Two electrons in a cavity of radius 25, lowest ³Pᵉ state: a lower bound from the local energy, built term by term

Electrons 1 and 2 move around a fixed centre. Their distances from it are a and b, and from each other u, and ∇ acts on the coordinates of both. A hard wall confines them to a ≤ 25 and b ≤ 25. E is the lowest level with orbital angular momentum 1 and even parity. In atomic units
  H = −∇²/2 + V, with V = 1/u.
A large variational calculation gives E ≈ 0.0772894 (computed). The task is to prove a lower bound without a basis set.

The configurations are |a − b| ≤ u ≤ a + b, with a ≤ 25 and b ≤ 25. The cosines of the triangle's angles at 1, 2 and the centre are c₁ = (a² + u² − b²)/(2au), c₂ = (b² + u² − a²)/(2bu) and c = (a² + b² − u²)/(2ab). The Cartesian coordinates x₁, y₁, x₂, y₂ are measured from the centre. The lowest state with angular momentum 0 about the z axis is unique and has no nodes beyond those that its symmetry forces, so it is χ times a function of a, b and u that is symmetric in a and b, where χ = x₁y₂ − y₁x₂. As ∇²χ = 0, ∇²(χf) = χΔf, where Δf = ∇²f + 2∇χ·∇f/χ. Then
  |∇a|² = 1, |∇b|² = 1, |∇u|² = 2, ∇a·∇b = 0, ∇a·∇u = c₁, ∇b·∇u = c₂, Δa = 4/a, Δb = 4/b, Δu = 8/u.

The local energy of φ = χ exp(−S) is
  W = Hφ/φ = V + ΔS/2 − |∇S|²/2.
For any state ψ of this form, integration by parts gives ⟨ψ|H − W|ψ⟩ = ∫|∇ψ − ψ∇φ/φ|²/2 ≥ 0, so E ≥ inf W (Barta's inequality). Here S must be finite inside the region. It may have cusps, but no kink across a surface, which would add a delta function to W. W is concave in the coefficients of S, so optimizing them is a convex problem with one constraint for each configuration, and only a few constraints are active. Adding a multiple of f to S changes W at the rate Δf/2 − ∇S·∇f. It can raise the best bound by at most its coefficient times the sum of these rates, weighted by the active constraints' Lagrange multipliers. Limits are for ε → 0⁺. Where W diverges, the constraint is that its leading coefficient is not negative, and the rates are those of that coefficient. The rates use the printed coefficients. Multipliers and optimized values are only computed. The multipliers add up to 1, apart from those where W diverges, and negligible ones are left out. “Proved” means that W ≥ the bound, with its denominators cleared, was verified rigorously for all configurations by Bernstein subdivision. Proved bounds are rounded down, and the gaps and their percentages come from the bounds and E as printed.

Start with S = αu + β(ln(625 − a²) + ln(625 − b²)), for which
  W = (4α + 1)/u − α² − 5β/(625 − a²) + 2αβac₁/(625 − a²) − 2(β² + β)a²/(625 − a²)² − 5β/(625 − b²) + 2αβbc₂/(625 − b²) − 2(β² + β)b²/(625 − b²)².
With β = −1 and α = −0.01, E ≥ 0.0583 is proved, which leaves a gap of 0.019 to the computed E.
At the optimum, the active constraints are:
  (1) a = 15, b = 15, u = 30 (in line on opposite sides of the centre): W = −α² + 3αβ/20 − 9β²/1600 + 2α/15 − 49β/1600 + 1/30, multiplier 1
  (2) a = 25 − ε, b = 20 − ε, u = 5 (electron 1 at the wall, in line on the same side of the centre): ε²W → −β²/2 − β/2, multiplier 0.042
Constraint (1) lies on a = b, u = 2b, where
  W = (4α + 1)/(2b) − 10β/(625 − b²) − 4βb²/(625 − b²)² − (α − 2βb/(625 − b²))².

Each new term comes from a scan of simple ones, with constants sized from the variational wave function. Every candidate in turn is added, with all the coefficients roughly optimized, and one is picked by how much of the gap it closes, with a penalty for a long Δf. The other candidates shown are sampled afterwards, favouring those that gain, but leaving out any that beat it or nearly tie. Pairs of the candidates shown are tried too, though some may be skipped. A pair is kept only if it looks clearly better than those tried that include the term picked and have no tiny coefficient. The search also tries dropping a term that it added earlier, or changing any constant in it. These tries are reported only when they are adopted.

Round 1. About 130 candidates are tried for a term γf, including these:
  f = (b − u)²/(5 + a)² + (a − u)²/(5 + b)². It makes εW → −γ/5 at a = 5 + ε, b = ε, u = 5, so γ ≤ 0.
  f = a² + b², Δf = 20.
  f = (a − b)²/(100 + a + b)², Δf = 8(a − b)/(a(100 + a + b)²) − 8(a − b)/(b(100 + a + b)²) + 4/(100 + a + b)² − 8(a − b)²/(a(100 + a + b)³) − 8(a − b)²/(b(100 + a + b)³) + 12(a − b)²/(100 + a + b)⁴. It makes εW → −88γ/46305 at a = 5 + ε, b = ε, u = 5, so γ ≤ 0.
  f = a³ + b³, Δf = 18a + 18b.
With all the coefficients optimized again:
  f | rates at (1), (2) | weighted sum | best γ | bound
  (b − u)²/(5 + a)² + (a − u)²/(5 + b)² | −0.019, 0 | −0.019 | −0.74 | 0.0660
  a² + b² | 6.1, 0 | 6.1 | 0.0024 | 0.0726
  (a − b)²/(100 + a + b)² | 0.00012, 0 | 0.00012 | no gain (meaning under about 1% of what is left to gain)
  a³ + b³ | 180, 0 | 180 | 0.000078 | 0.0709
Keep a² + b², so that S = αu + β(ln(625 − a²) + ln(625 − b²)) + γ(a² + b²).
With γ = 0.0024, β = −0.998 and α = −0.08, E ≥ 0.0725 is proved, which leaves a gap of 0.0048.
At the optimum, the active constraints are:
  (1) a = 17.7, b = 17.7, u = 27.3 (101° apart as seen from the centre): multiplier 0.9995
  (2) a = 24.81, b = 24.81, u = 6 (14° apart as seen from the centre): multiplier 0.0005
Constraint (1) lies on a = b, where
  W = −α²(4b² − u²)/(4b²) + (4α + 1)/u + 10γ − 10β/(625 − b²) − 4βb²/(625 − b²)² − (0.5αu/b + 2γb − 2βb/(625 − b²))².

Round 2. About 130 candidates are tried for a term δf, including these:
  f = a/(50 + a) + b/(50 + b), Δf = 4/(a(50 + a)) − 6/(50 + a)² + 2a/(50 + a)³ + 4/(b(50 + b)) − 6/(50 + b)² + 2b/(50 + b)³. It makes εW → δ/25 at a = 5 + ε, b = ε, u = 5, so δ ≥ 0.
  f = (a − b)²/(100 + u)², Δf = 8(a − b)/(a(100 + u)²) − 8(a − b)/(b(100 + u)²) + 4/(100 + u)² − 16(a − b)²/(u(100 + u)³) + 8(a − b)(c₂ − c₁)/(100 + u)³ + 12(a − b)²/(100 + u)⁴. It makes εW → −4δ/2205 at a = 5 + ε, b = ε, u = 5, so δ ≤ 0.
  f = u², Δf = 20.
  f = ln(200 + u²), Δf = 20/(200 + u²) − 8u²/(200 + u²)².
  f = (a − b)²/(100 + a + b)². It makes εW → −88δ/46305 at a = 5 + ε, b = ε, u = 5, so δ ≤ 0.
One more from the sample is left out, because its weighted sum of rates is unreliable.
With all the coefficients optimized again:
  f | rates at (1), (2) | weighted sum | best δ | bound
  a/(50 + a) + b/(50 + b) | −0.00084, −0.094 | −0.00089 | no gain
  (a − b)²/(100 + u)² | 0.00012, 0.00018 | 0.00012 | no gain
  u² | 2.0, −3.6 | 2.0 | 0.00099 | 0.0743
  ln(200 + u²) | −0.0012, −0.018 | −0.0012 | −1.5 | 0.0742
  (a − b)²/(100 + a + b)² | 0.00011, 0.000089 | 0.00011 | no gain
Keep u², so that S = αu + β(ln(625 − a²) + ln(625 − b²)) + γ(a² + b²) + δu².
With δ = 0.001, γ = 0.0024, β = −0.998 and α = −0.138, E ≥ 0.0742 is proved, which leaves a gap of 0.0031.
At the optimum, the active constraints are:
  (1) a = 17.6156, b = 17.6, u = 21.9 (77° apart as seen from the centre): multiplier 0.5698
  (2) a = 18, b = 18, u = 36 (in line on opposite sides of the centre): multiplier 0.43
  (3) a = 24.88, b = 24.88, u = 3 (7° apart as seen from the centre): multiplier 0.0002

Round 3. About 120 candidates are tried for a term ηf, including these:
  f = a²u² + b²u², Δf = 20a² + 20b² + 20u² + 8auc₁ + 8buc₂.
  f = u²/(100 + a + b)², Δf = 20/(100 + a + b)² − 8u²/(a(100 + a + b)³) − 8u²/(b(100 + a + b)³) − 8u(c₁ + c₂)/(100 + a + b)³ + 12u²/(100 + a + b)⁴. It makes εW → −4η/46305 at a = 5 + ε, b = ε, u = 5, so η ≤ 0.
  f = a²u + b²u, Δf = 8a²/u + 8b²/u + 20u + 4ac₁ + 4bc₂.
  f = (a² − b²)²/(10 + u), Δf = 8a²/(10 + u) + 8b²/(10 + u) − 8(a² − b²)²/(u(10 + u)²) − 8ac₁(a² − b²)/(10 + u)² + 8bc₂(a² − b²)/(10 + u)² + 4(a² − b²)²/(10 + u)³.
  f = b²/(100 + a + u) + a²/(100 + b + u). It makes εW → −2η/441 at a = 5 + ε, b = ε, u = 5, so η ≤ 0.
  f = au/(a + u) + bu/(b + u). It makes εW → 2η at a = 5 + ε, b = ε, u = 5, so η ≥ 0.
  f = ln(50 + a) + ln(50 + b), Δf = 4/(a(50 + a)) − 1/(50 + a)² + 4/(b(50 + b)) − 1/(50 + b)². It makes εW → η/25 at a = 5 + ε, b = ε, u = 5, so η ≥ 0.
With all the coefficients optimized again:
  f | rates at (1), (2), (3) | weighted sum | best η | bound
  a²u² + b²u² | 6800, −1500, −600 | 3200 | 0.00000011 | 0.07451
  u²/(100 + a + b)² | 0.00040, −0.00058, 0.00033 | −0.000021 | no gain
  a²u + b²u | 130, −39, −1800 | 57 | 0.000014 | 0.07464
  (a² − b²)²/(10 + u) | 78, 56, 380 | 69 | 0.000028 | 0.07619
  b²/(100 + a + u) + a²/(100 + b + u) | −0.0023, 0.0028, −5.9 | −0.0013 | −0.12 | 0.07438
  au/(a + u) + bu/(b + u) | 0.016, −0.071, 0.62 | −0.021 | no gain
  ln(50 + a) + ln(50 + b) | −0.00093, −0.0011, −0.22 | −0.0010 | no gain
Keep (a² − b²)²/(10 + u), so that S = αu + β(ln(625 − a²) + ln(625 − b²)) + γ(a² + b²) + δu² + η(a² − b²)²/(10 + u).
With η = 0.000028, δ = 0.001, γ = 0.00251, β = −0.996 and α = −0.14, E ≥ 0.07617 is proved, which leaves a gap of 0.0011.
At the optimum, the active constraints are:
  (1) a = 17.7, b = 17.7, u = 21.5 (75° apart as seen from the centre): multiplier 0.3893
  (2) a = 19.6, b = 5.4, u = 25 (in line on opposite sides of the centre): multiplier 0.36
  (3) a = 19, b = 19, u = 38 (in line on opposite sides of the centre): multiplier 0.25
  (4) a = 24.76, b = 24.76, u = 5 (12° apart as seen from the centre): multiplier 0.0007

Round 4. About 120 candidates are tried for a term ζf, including these:
  f = a²/(50 + a + b + u) + b²/(50 + a + b + u). It makes εW → −ζ/72 at a = 5 + ε, b = ε, u = 5, so ζ ≤ 0.
  f = u²/(100 + a + b)². It makes εW → −4ζ/46305 at a = 5 + ε, b = ε, u = 5, so ζ ≤ 0.
  f = b²/(50 + a + u) + a²/(50 + b + u). It makes εW → −2ζ/121 at a = 5 + ε, b = ε, u = 5, so ζ ≤ 0.
  f = au/(a + b + u) + bu/(a + b + u), Δf = 2(4a²b − a²u + 4ab² − 4abu + 2au² − b²u + 2bu²)/(abu(a + b + u)). It makes εW → ζ/2 at a = 5 + ε, b = ε, u = 5, so ζ ≥ 0.
  f = a²b², Δf = 10a² + 10b².
  f = u²/(30 + a + b)², Δf = 20/(30 + a + b)² − 8u²/(a(30 + a + b)³) − 8u²/(b(30 + a + b)³) − 8u(c₁ + c₂)/(30 + a + b)³ + 12u²/(30 + a + b)⁴. It makes εW → −4ζ/1715 at a = 5 + ε, b = ε, u = 5, so ζ ≤ 0.
  f = u/(100 + a + b), Δf = 8/(u(100 + a + b)) − 2(c₁ + c₂)/(100 + a + b)² − 4u/(a(100 + a + b)²) − 4u/(b(100 + a + b)²) + 4u/(100 + a + b)³. It makes εW → −2ζ/2205 at a = 5 + ε, b = ε, u = 5, so ζ ≤ 0.
With all the coefficients optimized again:
  f | rates at (1), (2), (3), (4) | weighted sum | best ζ | bound
  a²/(50 + a + b + u) + b²/(50 + a + b + u) | −0.012, 0.0098, −0.015, −3.0 | −0.0070 | −0.098 | 0.07653
  u²/(100 + a + b)² | 0.00041, −0.000098, −0.00081, 0.00030 | −0.000078 | −1.2 | 0.07623
  b²/(50 + a + u) + a²/(50 + b + u) | −0.011, −0.0012, −0.015, −4.4 | −0.012 | −0.092 | 0.07656
  au/(a + b + u) + bu/(a + b + u) | 0.035, 0.090, −0.096, 0.066 | 0.022 | 0.0022 | 0.07621
  a²b² | −40, 2100, −1200, −250000 | 270 | 0.00000032 | 0.07624
  u²/(30 + a + b)² | 0.0018, −0.0023, −0.0029, 0.0015 | −0.00085 | −0.093 | 0.07622
  u/(100 + a + b) | 0.0010, −0.00045, −0.0016, 0.0032 | −0.00017 | −0.49 | 0.07622
Keep b²/(50 + a + u) + a²/(50 + b + u), so that S = αu + β(ln(625 − a²) + ln(625 − b²)) + γ(a² + b²) + δu² + η(a² − b²)²/(10 + u) + ζ(b²/(50 + a + u) + a²/(50 + b + u)).
With ζ = −0.09, η = 0.000035, δ = 0.00084, γ = 0.00341, β = −0.997 and α = −0.1365, E ≥ 0.07653 is proved, which leaves a gap of 0.00076.
At the optimum, the active constraints are:
  (1) a = 19.7, b = 13.3, u = 24.8 (95° apart as seen from the centre): multiplier 0.7497
  (2) a = 10.6, b = 10.6, u = 21.2 (in line on opposite sides of the centre): multiplier 0.14
  (3) a = 21, b = 21, u = 42 (in line on opposite sides of the centre): multiplier 0.11
  (4) a = 24.8, b = 24.8, u = 6 (14° apart as seen from the centre): multiplier 0.0003

Round 5. About 100 candidates are tried for a term κf, including these:
  f = abu, Δf = 8ab/u + 4au/b + 4bu/a + 2ac₂ + 2bc₁.
  f = ab, Δf = 4a/b + 4b/a.
  f = b(a − u)/(100 + a + u) + a(b − u)/(100 + b + u).
  f = ab/(200 + a + b + u), Δf = 4a/(b(200 + a + b + u)) + 4b/(a(200 + a + b + u)) − 2a(3 + c₂)/(200 + a + b + u)² − 8ab/(u(200 + a + b + u)²) − 2b(3 + c₁)/(200 + a + b + u)² + 4ab(2 + c₁ + c₂)/(200 + a + b + u)³.
  f = ln(10 + u), Δf = 8/(u(10 + u)) − 2/(10 + u)².
  f = ln(100 + (a − b)²), Δf = 8(a − b)/(a(100 + (a − b)²)) − 8(a − b)/(b(100 + (a − b)²)) + 4/(100 + (a − b)²) − 8(a − b)²/(100 + (a − b)²)².
With all the coefficients optimized again:
  f | rates at (1), (2), (3), (4) | weighted sum | best κ | bound
  abu | 42, 130, −490, −1700 | −4.7 | −0.0000087 | 0.07661
  ab | 0.384, 4.13, −7.79, −248 | −0.065 | no gain
  b(a − u)/(100 + a + u) + a(b − u)/(100 + b + u) | −0.0066, −0.040, 0.088, −2.9 | −0.0017 | no gain
  ab/(200 + a + b + u) | 0.000667, 0.0153, −0.0237, −0.872 | −0.00023 | no gain
  ln(10 + u) | 0.00014, 0.0054, −0.0093, −0.025 | −0.00017 | −1.5 | 0.07678
  ln(100 + (a − b)²) | −0.011, 0.02, 0.02, 0.02 | −0.0032 | −0.012 | 0.07659
Keep ln(10 + u), so that S = αu + β(ln(625 − a²) + ln(625 − b²)) + γ(a² + b²) + δu² + η(a² − b²)²/(10 + u) + ζ(b²/(50 + a + u) + a²/(50 + b + u)) + κ ln(10 + u).
With κ = −1.5, ζ = −0.07, η = 0.000034, δ = 0.00044, γ = 0.00325, β = −0.995 and α = −0.0748, E ≥ 0.07676 is proved, which leaves a gap of 0.00053.

In all, S = −0.0748u − 0.995(ln(625 − a²) + ln(625 − b²)) + 0.00325(a² + b²) + 0.00044u² + 0.000034(a² − b²)²/(10 + u) − 0.07(b²/(50 + a + u) + a²/(50 + b + u)) − 1.5 ln(10 + u)
gives E ≥ 0.07676. The gap is 2.8% of the first one. Optimized, all the terms give 0.07678, and leaving out one that was added earlier would give:
  without a² + b²: 0.0661
  without u²: 0.07653
  without (a² − b²)²/(10 + u): 0.0746
  without b²/(50 + a + u) + a²/(50 + b + u): 0.07628